Handy–Bessis bounds for a superconducting island with Josephson energy −4 cos φ + 4 sin 2φ − 10 sin 3φ

A superconducting island has H = 4n² + V in units of its charging energy e²/2C, with V = −4 cos φ + 4 sin 2φ − 10 sin 3φ. The phase φ has period 2π, and n = −i d/dφ counts Cooper pairs, with no cut-off. V has a local minimum of −10.8 at φ ≈ −1.44; a local minimum of −10.2 at φ ≈ 0.448; a local minimum of −10.2 at φ ≈ 2.56; a local maximum of 3.10 at φ ≈ −0.496; a local maximum of 10.1 at φ ≈ 1.53; a local maximum of 16.9 at φ ≈ −2.60. Bound the lowest level, E₀.

Bounds, including derived ones, are rounded outwards (lower ones down, upper ones up). Widths come from the printed numbers.

The lowest state has no node, so cₜ = ∫ψ cos tφ dφ and sₜ = ∫ψ sin tφ dφ are the moments of a positive measure. For a test function h, (H − E)h = R with
  R = −4h″ + (−4 cos φ + 4 sin 2φ − 10 sin 3φ − E)h.
At E = E₀, ∫Rψ dφ = 0. Taking h = cos tφ and sin tφ gives
  −2cₜ₊₁ + [4t² − E]cₜ − 2cₜ₋₁ − 5sₜ₊₃ + 2sₜ₊₂ − 2sₜ₋₂ + 5sₜ₋₃ = 0
  5cₜ₊₃ − 2cₜ₊₂ + 2cₜ₋₂ − 5cₜ₋₃ − 2sₜ₊₁ + [4t² − E]sₜ − 2sₜ₋₁ = 0
With c₀ = 1, in terms of E, c₁, s₁, c₂, s₂ and c₃,
  s₃ = −0.1E − 0.4c₁ + 0.4s₂
  c₄ = −0.4c₁ − 0.8s₁ + 0.2Es₁ + c₂ + 0.4s₂ + 0.4c₃
  s₄ = −0.4 − 0.04E + 0.64c₁ − 0.2Ec₁ + 0.4s₁ − 0.4c₂ − 0.84s₂
  c₅ = −0.4 − 0.04E + 0.68c₁ + 0.08s₁ + 0.08Es₁ + 0.4c₂ − 2.88s₂ + 0.2Es₂ + 0.16c₃
  s₅ = −0.16 − 0.016E − 0.144c₁ − 0.08Ec₁ − 0.84s₁ + 3.04c₂ − 0.2Ec₂ − 0.336s₂ − 0.4c₃

Their Toeplitz matrix must be positive. Where that fails, some h has R > 0, which the integral above forbids at E₀. At E = −5,
  h = 2000 + 300 cos φ − 200 sin 2φ − cos 3φ + 500 sin 3φ
  h″ = −300 cos φ + 800 sin 2φ + 9 cos 3φ − 4500 sin 3φ
  R = 6500 − 3300 cos φ + 1002 sin φ − 598 cos 2φ + 1300 sin 2φ − 41 cos 3φ + 1500 sin 3φ + 402 cos 4φ − 2500 sin 4φ − 2000 cos 5φ − 2 sin 5φ + 2500 cos 6φ + 5 sin 6φ
R is positive, with minimum 1400 at φ ≈ −0.543. As h > 0 too, the local energy E + R/h exceeds E, and E₀ > −5 (Barta).
The table has the best bounds found as more moments are used, each with an exactly checked h. Diagonalization guides the search for E. The interval's width is relative to the first excitation energy, E₁ − E₀ ≈ 3.72.

moments up to | matrix size | E₀ | width | seconds
harmonic 4 | 5 | [−10.5, 8.5] | 5.1 | 0.03
harmonic 6 | 7 | [−4.0, 1.1] | 1.4 | 0.03
harmonic 8 | 9 | [−3.4, −1.6] | 0.48 | 0.04
harmonic 10 | 11 | [−2.513, −2.448] | 0.017 | 0.06
harmonic 12 | 13 | [−2.486, −2.474] | 0.0032 | 0.09
harmonic 14 | 15 | [−2.48047, −2.47973] | 2.0×10⁻⁴ | 0.1
harmonic 16 | 17 | [−2.480106, −2.480089] | 4.6×10⁻⁶ | 0.2
harmonic 20 | 21 | [−2.48009738, −2.48009734] | 1.1×10⁻⁸ | 0.3

Perturbation theory about the free island multiplies its lowest state by 1 + h₁ + h₂ + …, with
  h₁ = (36 cos φ − 9 sin 2φ + 10 sin 3φ)/36
  h₂ = (−23400 cos φ − 32400 sin φ + 6480 cos 2φ + 18000 sin 2φ − 3600 sin 3φ − 405 cos 4φ + 4500 sin 4φ + 936 cos 5φ − 500 cos 6φ)/51840
Its partial sums, of the terms as rounded, compare with the best bounds on E₀ as follows.

order | energy term | sum | (sum − nearer bound)/(E₁ − E₀)
0 and 1 | 0 | 0 | 0.67
2 | −35/9 ≈ −3.889 | −3.889 | −0.38
3 | 35/18 ≈ 1.944 | −1.945 | 0.14
4 | ≈ −0.415 | −2.360 | 0.032
5 | ≈ −0.581 | −2.941 | −0.12
6 | ≈ 1.116 | −1.825 | 0.18

Let E* be the lowest level for V = −2 cos φ + 4 sin 2φ − 10 sin 3φ. With test functions h,
  R = −4h″ + (−2 cos φ + 4 sin 2φ − 10 sin 3φ − E)h
  −cₜ₊₁ + [4t² − E]cₜ − cₜ₋₁ − 5sₜ₊₃ + 2sₜ₊₂ − 2sₜ₋₂ + 5sₜ₋₃ = 0
  5cₜ₊₃ − 2cₜ₊₂ + 2cₜ₋₂ − 5cₜ₋₃ − sₜ₊₁ + [4t² − E]sₜ − sₜ₋₁ = 0
  s₃ = −0.1E − 0.2c₁ + 0.4s₂
  c₄ = −0.4c₁ − 0.8s₁ + 0.2Es₁ + c₂ + 0.2s₂ + 0.4c₃
  s₄ = −0.2 − 0.04E + 0.72c₁ − 0.2Ec₁ + 0.4s₁ − 0.2c₂ − 0.84s₂
At E = −4,
  h = 4000 − 600 sin 2φ − cos 3φ + 1000 sin 3φ
  h″ = 2400 sin 2φ + 9 cos 3φ − 9000 sin 3φ
  R = 9800 − 3000 cos φ + 602 sin φ + cos 2φ + 3000 sin 2φ − 40 cos 3φ + 600 sin 3φ + 1201 cos 4φ − 1000 sin 4φ − 5000 cos 5φ − 2 sin 5φ + 5000 cos 6φ + 5 sin 6φ
R is positive, with minimum 750 at φ ≈ 2.54. Also h > 0, so E* > −4.
Moments up to harmonic 20 put E* in [−1.77824441, −1.77824435], and E* − E₀ in [0.70185293, 0.70185303].